Eight protons and eight neutrons in the 0h11/2 shell with a Gaussian force: bounds on the lowest I = 25, T = 0 level

Eight protons and eight neutrons occupy one j = 11/2 orbit, a finite basis of 24 states. In MeV,
H = −2 n₀ − 1.72 n₁ − 1.35 n₂ − 1.03 n₃ − 0.81 n₄ − 0.67 n₅ − 0.58 n₆ − 0.54 n₇ − 0.51 n₈ − 0.56 n₉ − 0.54 n₁₀ − 1.26 n₁₁,
where n_J counts the pairs of angular momentum J = 0, …, 11 (isospin 1 for even J, 0 for odd). The pair energies come, scaled and rounded, from an attraction ∝ exp(−r²/μ²) that is the same in all partial waves, with μ = 1 in units of the oscillator length. Bound E, the lowest of the twelve levels with total spin I = 25 and isospin T = 0.

Bounds are rounded outwards (lower ones down, upper ones up), and the certificate's collected terms down. Gaps and percentages come from the printed numbers.

⟨H⟩ depends only on the mean n_J ≥ 0, so minimizing it under any conditions that every state obeys bounds E from below. There are 16·15/2 = 120 pairs, so E ≥ 120·(−2) = −240. Written as a sum over pairs, T² fixes Y = n₀ + n₂ + n₄ + n₆ + n₈ + n₁₀ at T(T + 1)/2 + 3·16·14/8 = 84. Likewise I² fixes X = 2 n₁ + 6 n₂ + 12 n₃ + 20 n₄ + 30 n₅ + 42 n₆ + 56 n₇ + 72 n₈ + 90 n₉ + 110 n₁₀ + 132 n₁₁ at I(I + 1) + 16·14·j(j + 1) = 650 + 8008 = 8658. These sum rules give −161.52, at n₀ ≈ 48.49, n₁₀ ≈ 35.51 and n₁₁ = 36.

The square of the rank-k multipole operator (k = 2, …, 11) can't be negative. Recoupled into pairs, it is G_k = 16 + 2 Σ R_k(J) n_J ≥ 0, with R_k(J) = −12(−1)^J{11/2 11/2 J; 11/2 11/2 k} (a 6j symbol). The isovector one (k ≥ 1) is G′_k = 48 + 2 (Σ_(J even) − 3 Σ_(J odd)) R_k(J) n_J ≥ 0. The eight holes form pairs too. In a channel of w = 2J + 1 (singlet) or 3(2J + 1) (triplet) states, reordering the operators counts h_J = n_J + w(1 − 2·16/24) ≥ 0 of them, so n₀ ≥ 1, n₁ ≥ 1, n₂ ≥ 5, n₃ ≥ 7/3, n₄ ≥ 9, n₅ ≥ 11/3, n₆ ≥ 13, n₇ ≥ 5, n₈ ≥ 17, n₉ ≥ 19/3, n₁₀ ≥ 21 and n₁₁ ≥ 23/3. The SO(5) quasi-spin Casimir gives n₀ = [(16 − v)(14 − v)/4 + t(t + 1)]/12 at seniority v and reduced isospin t. State counting allows (v, t) = (6, 1) and (8, 0), with n₀ = 11/6 and 1, so n₀ ≤ 11/6.

Of these 34 inequalities the minimum violates 21. Each step imposes the violated one that raises the bound most. Only the closest runners-up are named, and bounds come from the unrounded minima.
1. G′₁₁ = 48 − (1352078 n₀ + 3432198 n₁ + 817190 n₂ + 1470942 n₃ + 245157 n₄ + 302841 n₅ + 33649 n₆ + 26565 n₇ + 1771 n₈ + 759 n₉ + 23 n₁₀ + 3 n₁₁)/676039 is −49.0 there. Imposing G′₁₁ ≥ 0 gives E ≥ −125.97, at n₀ ≈ 17.03, n₄ ≈ 38.46, n₁₀ ≈ 28.52 and n₁₁ = 36. In its place, G₃ (which was −85) would give −131.76, G₅ (which was −99) would give −132.37 and n₀ ≤ 11/6 would give −133.37.
2. G′₁ = 48 − (286 n₀ − 834 n₁ + 262 n₂ − 714 n₃ + 206 n₄ − 498 n₅ + 118 n₆ − 186 n₇ − 2 n₈ + 222 n₉ − 154 n₁₀ + 726 n₁₁)/143 is −194 there. Imposing G′₁ ≥ 0 gives E ≥ −110.32, at n₀ ≈ 16.62, n₄ ≈ 19.73, n₅ ≈ 16.96, n₁₀ ≈ 47.64 and n₁₁ ≈ 19.04. In its place, G₁₁ (which was −32) would give −110.67, G′₃ (which was −75) would give −114.33 and n₉ ≥ 19/3 would give −121.51.
3. G₁₁ = 16 − (1352078 n₀ − 1144066 n₁ + 817190 n₂ − 490314 n₃ + 245157 n₄ − 100947 n₅ + 33649 n₆ − 8855 n₇ + 1771 n₈ − 253 n₉ + 23 n₁₀ − n₁₁)/676039 is −21.9 there. Imposing G₁₁ ≥ 0 gives E ≥ −103.03, at n₀ ≈ 6.09, n₃ ≈ 9.95, n₄ ≈ 32.61, n₅ ≈ 5.25, n₁₀ ≈ 45.30 and n₁₁ ≈ 20.80. In its place, G′₃ (which was −102) would give −103.30.
4. Imposing n₉ ≥ 19/3 gives E ≥ −100.46, at n₀ ≈ 6.09, n₃ ≈ 10.65, n₄ ≈ 32.61, n₅ ≈ 1.81, n₉ = 19/3, n₁₀ ≈ 45.30 and n₁₁ ≈ 17.20. In its place, G′₃ (which was −40) would give −101.13.
5. Imposing n₇ ≥ 5 gives E ≥ −99.39, at n₀ ≈ 6.09, n₁ ≈ 1.53, n₃ ≈ 7.38, n₄ ≈ 32.61, n₇ = 5, n₉ = 19/3, n₁₀ ≈ 45.30 and n₁₁ ≈ 15.76. In its place, n₀ ≤ 11/6 would give −99.83.
6. Imposing n₀ ≤ 11/6 gives E ≥ −98.76, at n₀ = 11/6, n₁ ≈ 1.53, n₂ ≈ 8.38, n₃ ≈ 7.38, n₄ ≈ 28.12, n₇ = 5, n₉ = 19/3, n₁₀ ≈ 45.66 and n₁₁ ≈ 15.76. In its place, n₈ ≥ 17 would give −98.80.
7. G₃ = 16 − (6006 n₀ + 4998 n₁ + 3198 n₂ + 1006 n₃ − 1058 n₄ − 2450 n₅ − 2730 n₆ − 1722 n₇ + 294 n₈ + 2358 n₉ + 2574 n₁₀ − 2178 n₁₁)/3003 is −21.5 there. Imposing G₃ ≥ 0 gives E ≥ −96.19, at n₀ = 11/6, n₁ ≈ 5.26, n₂ ≈ 11.64, n₅ ≈ 3.92, n₆ ≈ 32.24, n₇ = 5, n₉ = 19/3, n₁₀ ≈ 38.29 and n₁₁ ≈ 15.49. In its place, G′₄ (which was −38) would give −97.91.
8. G₅ = 16 − (14586 n₀ + 8466 n₁ − 102 n₂ − 5950 n₃ − 5695 n₄ − 307 n₅ + 4953 n₆ + 4269 n₇ − 2445 n₈ − 5625 n₉ + 4851 n₁₀ − 1089 n₁₁)/7293 is −36.5 there. Imposing G₅ ≥ 0 gives E ≥ −94.50, at n₀ ≈ 1.29, n₁ ≈ 5.38, n₃ ≈ 3.21, n₄ ≈ 28.38, n₆ ≈ 13.36, n₇ = 5, n₉ = 19/3, n₁₀ ≈ 40.97 and n₁₁ ≈ 16.09. In its place, G′₄ (which was −25) would give −94.53.
9. G′₄ = 48 + (6006 n₀ − 12978 n₁ + 1614 n₂ + 3174 n₃ − 2593 n₄ + 7035 n₅ − 525 n₆ − 4977 n₇ + 2373 n₈ − 999 n₉ − 2871 n₁₀ − 3267 n₁₁)/3003 is −63.2 there. Imposing G′₄ ≥ 0 gives E ≥ −93.06, at n₀ = 11/6, n₁ ≈ 5.35, n₂ ≈ 5.76, n₃ ≈ 3.23, n₄ ≈ 5.61, n₆ ≈ 17.19, n₇ = 5, n₈ ≈ 29.74, n₉ = 19/3, n₁₀ ≈ 23.87 and n₁₁ ≈ 16.08. In its place, G₁₀ (which was −15) would give −93.56.
10. G′₂ = 48 + (10010 n₀ − 27510 n₁ + 7562 n₂ − 15990 n₃ + 2690 n₄ + 210 n₅ − 2590 n₆ + 13314 n₇ − 5110 n₈ + 12090 n₉ − 550 n₁₀ − 18150 n₁₁)/5005 is −48 there. Imposing G′₂ ≥ 0 gives E ≥ −92.43, at n₀ = 11/6, n₂ ≈ 7.73, n₃ ≈ 6.94, n₄ ≈ 12.82, n₅ ≈ 2.46, n₆ ≈ 16.36, n₇ = 5, n₈ ≈ 8.75, n₉ = 19/3, n₁₀ ≈ 36.50 and n₁₁ ≈ 15.27. In its place, n₅ ≥ 11/3 would give −92.58.
11. G₄ = 16 + (6006 n₀ + 4326 n₁ + 1614 n₂ − 1058 n₃ − 2593 n₄ − 2345 n₅ − 525 n₆ + 1659 n₇ + 2373 n₈ + 333 n₉ − 2871 n₁₀ + 1089 n₁₁)/3003 is −13.5 there. Imposing G₄ ≥ 0 gives E ≥ −92.05, at n₀ = 11/6, n₁ ≈ 3.02, n₂ ≈ 6.93, n₃ ≈ 0.118, n₄ ≈ 13.54, n₅ ≈ 6.63, n₆ ≈ 11.95, n₇ = 5, n₈ ≈ 17.16, n₉ = 19/3, n₁₀ ≈ 32.60 and n₁₁ ≈ 14.89. In its place, n₈ ≥ 17 would give −92.05.
12. G′₃ = 48 − (6006 n₀ − 14994 n₁ + 3198 n₂ − 3018 n₃ − 1058 n₄ + 7350 n₅ − 2730 n₆ + 5166 n₇ + 294 n₈ − 7074 n₉ + 2574 n₁₀ + 6534 n₁₁)/3003 is −4.15 there. Imposing G′₃ ≥ 0 gives E ≥ −91.72, at n₀ = 11/6, n₁ ≈ 2.79, n₂ ≈ 6.80, n₃ ≈ 0.878, n₄ ≈ 13.02, n₅ ≈ 5.84, n₆ ≈ 13.02, n₇ = 5, n₈ ≈ 16.82, n₉ ≈ 6.80, n₁₀ ≈ 32.52 and n₁₁ ≈ 14.69. In its place, n₃ ≥ 7/3 would give −91.92.
13. Imposing n₃ ≥ 7/3 gives E ≥ −91.67, at n₀ = 11/6, n₁ ≈ 2.18, n₂ ≈ 7.10, n₃ = 7/3, n₄ ≈ 12.36, n₅ ≈ 4.50, n₆ ≈ 13.74, n₇ ≈ 5.65, n₈ ≈ 16.27, n₉ ≈ 6.60, n₁₀ ≈ 32.70 and n₁₁ ≈ 14.73. In its place, n₈ ≥ 17 would give −91.70.
14. Imposing n₈ ≥ 17 gives E ≥ −91.58, at n₀ = 11/6, n₁ ≈ 2.21, n₂ ≈ 7.16, n₃ = 7/3, n₄ ≈ 12.05, n₅ ≈ 4.24, n₆ ≈ 13.65, n₇ ≈ 6.01, n₈ = 17, n₉ ≈ 6.51, n₁₀ ≈ 32.31 and n₁₁ ≈ 14.70.
Now all 34 hold, and G′₁₁, G₁₁, n₉ ≥ 19/3, n₇ ≥ 5 and G₄ are no longer tight. For a certificate, subtract the conditions with rounded multipliers, collect terms, and give all 120 pairs the lowest coefficient:
H ≥ H − 0.091614 G′₁ − 0.23865 (11/6 − n₀) − 0.28921 G₃ − 0.055491 G₅ − 0.028595 G′₄ − 0.11814 G′₂ − 0.075633 G′₃ − 0.077533 h₃ − 0.12278 h₈ − 0.29657 (Y − 84) − 0.007111 (X − 8658)
≥ 67.72321 − 1.32750 n₀ − 1.32748 n₁ − 1.32750 n₂ − 1.32749 n₃ − 1.32750 n₄ − 1.32750 n₅ − 1.32749 n₆ − 1.32751 n₇ − 1.32749 n₈ − 1.32751 n₉ − 1.32749 n₁₀ − 1.32749 n₁₁
≥ 67.72321 − 120·1.32751 ≥ −91.58.
Leaving out one group at a time, the linear program falls to −94.80 without the G′_k, to −93.84 without the odd-rank G_k, to −91.80 without seniority and to −91.74 without the hole pairs, and can spare the even-rank G_k.

Trial states in this sector bound E from above. One of greatest G₂, with n_J ≈ 1.19, 1.16, 6.32, 3.13, 10.23, 4.19, 15.15, 6.26, 21.11, 8.64, 30.00, 12.62, gives E ≤ −87.09. The best I = 25, T = 0 vector in 94 determinants (0.2 s), with n_J ≈ 1.39, 1.16, 6.20, 3.15, 9.96, 4.17, 15.19, 6.41, 21.18, 8.60, 30.07, 12.52, gives E ≤ −87.15. The best vector's excess of 4.43 MeV over −91.58 comes from the certificate's terms (multiplier times value in the unrounded state), led by 0.11814·8.91 for G′₂ (24%), 0.091614·8.00 for G′₁ (17%), 0.28921·2.51 for G₃ (16%), 0.075633·8.81 for G′₃ (15%) and 0.12278·4.18 for h₈ (12%).

For O of the form a†a†a† (T1) or a†a†a (T2), the three-body terms of O†O + OO† ≥ 0 cancel, which leaves 61 matrix conditions on the n_J, of size ≤ 12. Step 14 violates 19, above all T2 at rank 7/2 and isospin 1/2. That one implies −9 n₀ − 4 n₁ + 6 n₂ + 16 n₃ + 13 n₄ − n₅ + 2 n₆ − 13 n₇ + 19 n₈ + 86 n₉ − 28 n₁₀ − 24 n₁₁ ≥ 0, where step 14 has −218, and this cut alone gives −90.55. With all 61, a minimum (uncertified) has n_J ≈ 1.83, 1.58, 6.15, 2.68, 10.63, 4.35, 14.76, 5.81, 20.33, 8.27, 30.29, 13.31.
conditions | E ≥ | gap | time
sum rules | −161.52 | 4991% | <1 ms
linear program | −91.58 | 297% | 10 ms
+ T1 | −91.58 | 297% | 50 ms
+ T2 | −88.80 | 111% | 0.1 s
Gaps to the upper bound are shares of the 1.49 MeV spread of the pair energies. So −88.80 ≤ E ≤ −87.15 MeV, with the lower bound from the T2 row, whose own certificate isn't printed.

Nearby spins have these numbers of levels, two lower bounds and upper bound.
I | levels | linear program | + T1, T2 | E ≤
21 | 43 | −92.79 | −90.11 | −88.62
22 | 38 | −92.52 | −89.81 | −88.73
23 | 24 | −92.24 | −89.49 | −87.72
24 | 22 | −91.94 | −89.15 | −88.03
25 | 12 | −91.58 | −88.80 | −87.15
26 | 11 | −91.21 | −88.43 | −87.39
27 | 5 | −90.63 | −87.79 | −86.13
28 | 5 | −90.23 | −87.40 | −86.52
A further trial vector, of unrestricted spin, puts the lowest T = 0 level at or below −93.35. Run on all 32 possible spins, listed or not, the linear program leaves I ≤ 18 for it, the least bound among the rest being −93.29 at I = 19. Adding T1 and T2 leaves I = 0, 2, 3, 4, 5 or 6, the least bound among the rest being −93.30 at I = 7.